A correlation in the repulsive lattice gas on the sodalite net

The infinite sodalite net has sites A to F in each cell (x,y,z). The bonds are A–B, A–C, A–D(1,0,0), A–E(0,0,−1), B–C(0,1,0), B–D, B–F(0,0,−1), C–E, C–F(1,0,0), D–E(0,1,0), D–F, E–F and their translates, where a bare letter means cell 0. Each site holds n = 0 or 1 particles. The Boltzmann weight has a factor (1/3)^(nᵢnⱼ) for each bond and 5^nᵢ for each site. Bound ⟨nᵢnⱼ⟩ on sites C and E, averaged over the lattice's symmetries, in any periodic Gibbs state.

Bounds are rounded outwards (lower ones down, upper ones up), and the gaps between them come from the printed numbers.

Averaging over lattice symmetries keeps a state Gibbs. In a Gibbs state any finite set of free sites has Boltzmann probabilities given its boundary (the Dobrushin–Lanford–Ruelle equations), but the boundary's distribution is unknown. So any quantity's average lies between its least and greatest conditional mean, and terms that average to zero by symmetry may be added to it first. The tables give these conditional means, with one boundary state for each distinct row of means, and in each ⟨X⟩ is the wanted average.

Let site 0 = A be free, with the boundary 1 = B, 2 = C, 3 = D(1,0,0), 4 = E(0,0,−1). Take X = (n₀n₁ + n₀n₂ + n₀n₃ + n₀n₄)/4, Y = n₀ and V = (n₁ + n₂ + n₃ + n₄)/4. By symmetry ⟨Y⟩ = ⟨V⟩.
boundary | odds 0:1 | X | Y | V | X + (1/30)(Y − V) | X + (1/22)(Y − V)
0000 | 1:5 | 0 | 5/6 | 0 | 0.028 | 0.038
0001 | 3:5 | 5/32 | 5/8 | 1/4 | 0.169 | 61/352
0011 | 9:5 | 5/28 | 5/14 | 1/2 | 0.174 | 0.172
0111 | 27:5 | 15/128 | 5/32 | 3/4 | 0.097 | 0.090
1111 | 81:5 | 5/86 | 5/86 | 1 | 23/860 | 0.015
X + (1/30)(Y − V) is least at 1111, so ⟨X⟩ ≥ 23/860. X + (1/22)(Y − V) is greatest at 0001, so ⟨X⟩ ≤ 61/352.

Let sites 0 = A and 1 = B be free, with the boundary 2 = C, 3 = D(1,0,0), 4 = E(0,0,−1), 5 = C(0,1,0), 6 = D, 7 = F(0,0,−1). Take X = n₀n₁, Y = (n₀n₂ + n₀n₃ + n₁n₅ + n₁n₆)/4, V = (n₀ + n₁)/2 and W = (n₄ + n₇)/2. By symmetry ⟨X⟩ = ⟨Y⟩ and ⟨V⟩ = ⟨W⟩.
boundary | odds 00:01:10:11 | X | Y | V | W | X − (2/11)(X − Y) − (2/15)(V − W) | X − (8/17)(X − Y) − (5/52)(V − W)
000000 | 3:15:15:25 | 25/58 | 0 | 20/29 | 0 | 0.261 | 0.162
000001 | 9:15:45:25 | 25/94 | 0 | 55/94 | 1/2 | 0.206 | 0.133
000010 | 9:15:45:25 | 25/94 | 5/47 | 55/94 | 0 | 0.159 | 0.135
000011 | 27:15:135:25 | 25/202 | 5/101 | 50/101 | 1/2 | 0.111 | 0.089
000110 | 27:15:135:25 | 25/202 | 10/101 | 50/101 | 0 | 0.053 | 0.065
000111 | 81:15:405:25 | 25/526 | 10/263 | 235/526 | 1/2 | 0.053 | 0.048
001001 | 27:45:45:25 | 25/142 | 0 | 35/71 | 1 | 0.212 | 0.142
001010 | 27:45:45:25 | 25/142 | 35/284 | 35/71 | 1/2 | 0.167 | 0.152
001011 | 81:45:135:25 | 25/286 | 35/572 | 115/286 | 1 | 0.162 | 0.133
001110 | 81:45:135:25 | 25/286 | 35/286 | 115/286 | 1/2 | 0.107 | 0.113
001111 | 243:45:405:25 | 25/718 | 35/718 | 125/359 | 1 | 0.124 | 0.104
010010 | 27:45:45:25 | 25/142 | 35/142 | 35/71 | 0 | 0.123 | 0.162
010011 | 81:45:135:25 | 25/286 | 115/572 | 115/286 | 1/2 | 0.121 | 0.150
010110 | 81:45:135:25 | 25/286 | 75/286 | 115/286 | 0 | 0.066 | 0.131
010111 | 243:45:405:25 | 25/718 | 0.198 | 125/359 | 1/2 | 0.085 | 0.126
011011 | 243:135:135:25 | 25/538 | 40/269 | 80/269 | 1 | 0.159 | 0.16213
011110 | 243:135:135:25 | 25/538 | 60/269 | 80/269 | 1/2 | 0.106 | 0.149
011111 | 729:135:405:25 | 25/1294 | 0.145 | 0.228 | 1 | 0.145 | 0.153
110110 | 243:135:135:25 | 25/538 | 80/269 | 80/269 | 0 | 931/17754 | 0.136
110111 | 729:135:405:25 | 25/1294 | 0.228 | 0.228 | 1/2 | 0.094 | 0.144
111111 | 2187:405:405:25 | 25/3022 | 0.142 | 0.142 | 1 | 0.147 | 0.154
X − (2/11)(X − Y) − (2/15)(V − W) is least at 110110, so ⟨X⟩ ≥ 931/17754. X − (8/17)(X − Y) − (5/52)(V − W) is greatest at 011011, so ⟨X⟩ ≤ 0.1622.

Let sites 0 = E(0,0,−1), 1 = A and 2 = B be free, with the boundary 3 = C(0,0,−1), 4 = D(0,−1,−1), 5 = F(0,0,−1), 6 = C, 7 = D(1,0,0), 8 = C(0,1,0), 9 = D. Take X = (n₀n₁ + n₁n₂)/2, Y = (n₀n₃ + n₀n₄ + n₀n₅ + n₁n₆ + n₁n₇ + n₂n₅ + n₂n₈ + n₂n₉)/8 and V = (n₁n₆ + n₁n₇)/2. By symmetry ⟨X⟩ = ⟨Y⟩ and ⟨X⟩ = ⟨V⟩.
boundary | X | Y | V | X − (4/15)(X − Y) + (1/33)(X − V) | X − (2/7)(X − Y) − (2/9)(X − V)
0000000 | 50/161 | 0 | 0 | 0.237 | 0.153
0000001 | 275/992 | 0.059 | 0 | 0.227 | 0.153
0000011 | 125/509 | 0.058 | 0 | 0.203 | 0.137
0000100 | 50/323 | 10/323 | 40/323 | 0.123 | 0.113
0000101 | 0.148 | 0.106 | 35/232 | 0.137 | 0.137
0000111 | 125/887 | 0.116 | 160/887 | 0.133 | 0.143
0001100 | 50/809 | 20/809 | 80/809 | 0.051 | 0.059
0001101 | 0.0618 | 0.1054 | 35/278 | 0.071 | 0.089
0001111 | 0.062 | 0.121 | 0.158 | 0.075 | 0.100
0010000 | 175/778 | 0.114 | 0 | 0.202 | 0.143
0010001 | 0.1770 | 0.1097 | 0 | 0.164 | 0.118
0010011 | 0.1502 | 0.0859 | 0 | 0.138 | 0.098
0010100 | 0.12925 | 120/677 | 0.18095 | 0.140 | 0.1545
0010101 | 0.109 | 0.185 | 10/47 | 0.126 | 0.154
0010111 | 0.097 | 0.162 | 0.233 | 0.110 | 0.146
0011100 | 0.057 | 0.185 | 0.159 | 0.088 | 0.116
0011101 | 0.051 | 0.200 | 20/101 | 0.086 | 0.126
0011111 | 0.047 | 0.177 | 0.225 | 0.076 | 0.124
0110001 | 0.116 | 0.104 | 0 | 0.116 | 0.087
0110011 | 0.083 | 0.081 | 0 | 0.085 | 0.064
0110101 | 0.077 | 0.191 | 0.246 | 0.102 | 0.147
0110111 | 0.057 | 0.168 | 215/808 | 0.080 | 0.135
0111101 | 0.038 | 0.215 | 0.244 | 0.079 | 0.134
0111111 | 0.0295 | 0.1927 | 215/782 | 0.066 | 0.131
1110011 | 0.047 | 0.058 | 0 | 0.051 | 0.040
1110111 | 0.033 | 0.147 | 0.286 | 0.056 | 0.122
1111111 | 0.0179 | 0.1716 | 0.3084 | 0.0501 | 0.126
X − (4/15)(X − Y) + (1/33)(X − V) is least at 1111111, so ⟨X⟩ ≥ 0.0501. X − (2/7)(X − Y) − (2/9)(X − V) is greatest at 0010100, so ⟨X⟩ ≤ 0.1545.

Using every such identity gives a linear program for the boundary states' probabilities. Each row below adds one set of free sites, which replaces any that it contains. Gaps are relative to |⟨nᵢnⱼ⟩|, which is 0.122 at the last row's midpoint.
region added | unknowns | ⟨nᵢnⱼ⟩ ≥ | ⟨nᵢnⱼ⟩ ≤ | gap | time
each single site | 6 | 0.027 | 0.173 | 120% | <0.01 s
A, B | 24 | 0.082 | 0.156 | 61% | 0.01 s
E(0,0,−1), A, B | 48 | 0.088 | 0.146 | 48% | 0.01 s
A, B, C | 184 | 0.095 | 0.141 | 38% | 0.06 s
E(0,0,−1), F(0,0,−1), A, B | 170 | 0.095 | 0.141 | 38% | 0.2 s
C(−1,0,−1), E(0,0,−1), F(0,0,−1), A, B | 576 | 0.108 | 0.135 | 22% | 1 s
C(−1,0,−1), D(0,0,−1), E(0,0,−1), F(0,0,−1), A, B | 576 | 0.108 | 0.134 | 21% | 2 s
A, C, D(1,0,0), E(1,0,0), F(1,0,0), A(1,0,1), B(1,0,1) | 570 | 0.110 | 0.133 | 19% | 2 s

In row 5, the range is [0.032, 0.262] from one region and its own symmetries alone, [0.076, 0.162] with identities between single sites and [0.095, 0.141] with those between pairs. With the weight (1/3)^(nᵢnⱼ) changed to w^(nᵢnⱼ), row 5 gives [0.009, 0.051] at w = 1/8, [0.027, 0.078] at w = 1/5, [0.226, 0.244] at w = 1/2 and [0.380, 0.384] at w = 2/3.